Particular solutions in a notched pentagon

The vertices are A(0, 0), B(5, 3), C(4, 4), D(0, 3) and E(1, 2), anticlockwise. Enclose the lowest eigenvalues of the continuum −∇² with hard walls.

Bounds are rounded outwards (lower ones down, upper ones up), and the relative error ε is rounded up.

In polar coordinates about a corner, with θ = 0 on the next side and continuous across the polygon, write [ν] = J_ν(1.82r) sin νθ. If ν is a multiple of 180°/angle, this vanishes on both adjacent sides. The sum u of the terms below solves −∇²u = 1.82²u exactly, and is fitted to be small on the walls. Every fit starts from an accurate finite-element estimate of the level.

corner | angle | terms | r, θ at (2, 2.4) | value there
A | 32.47° | −0.01[5.543] | 3.124, 19.2° | −0.0026
B | 75.96° | 0.35[2.370] | 3.059, 56.3° | 0.0027
C | 120.96° | 0.33[1.488] + 0.13[2.976] + 0.36[4.464] | 2.561, 24.6° | 0.1388
D | 59.04° | −0.03[3.049] | 2.088, 28.3° | −0.0123
E | 251.57° | 1.03[0.716] − 0.25[1.431] − 0.66[2.147] + 0.43[2.862] + 0.72[3.578] − 0.63[4.293] | 1.077, 138.4° | 0.8776

side | u at its midpoint, corner by corner | proved bound on its size along the side
AB | −0.0956 − 0.0064 + 0.1206 = 0.0186 | 0.020
BC | 0.001 + 0.003 + 0.009 = 0.013 | 0.021
CD | −0.001 + 0.007 + 0.007 = 0.013 | 0.023
DE | 0.0014 − 0.0514 + 0.0415 = −0.0085 | 0.018
EA | 0.0011 − 0.0183 + 0.0122 = −0.0050 | 0.0072

On the disc of radius 1 about (2, 2.4), the angular mean of u is 1.004 J₀(1.82r), whose square integrates to 1.004²π×1²(J₀² + J₁²), with J₀ = 0.328 and J₁ = 0.582 at the rim. So ‖u‖ ≥ 1.18. Then ε = (wall maximum)√area/‖u‖ ≤ 0.023√8.5/1.18 ≤ 0.057, and Moler–Payne puts a level between 1.82²/(1 ± ε), in [3.13, 3.52]. It is λ₁, since finite elements prove λ₂ ≥ 5.49. Longer sums, with the wavenumber refitted, give:

terms | relative error ε | lower | upper | time
16 | 0.050 | 3.15 | 3.49 | 0.3 s
24 | 0.0091 | 3.285 | 3.347 | 0.5 s
32 | 0.0013 | 3.3115 | 3.3202 | 0.6 s
40 | 0.00043 | 3.3144 | 3.3174 | 0.7 s
48 | 7.8×10⁻⁵ | 3.31562 | 3.31615 | 0.8 s

With one corner left out and all 32 terms placed at the others, ε is 0.38 without E (ν = 0.716), 0.0086 without C (ν = 1.488), 0.0012 without A (ν = 5.543), 0.0012 without D (ν = 3.049) and 0.00091 without B (ν = 2.370).

Higher levels are enclosed in the same way, and numbered by finite-element bounds on their neighbours.

level | the one before ≤ | the next ≥ | ε, 48 terms | enclosure
2 | 3.32 | 8.52 | 0.00019 | 5.5491 to 5.5513
3 | 5.56 | 9.67 | 0.00023 | 8.6522 to 8.6563
4 | 8.66 | 12.3 | 0.00019 | 9.8118 to 9.8156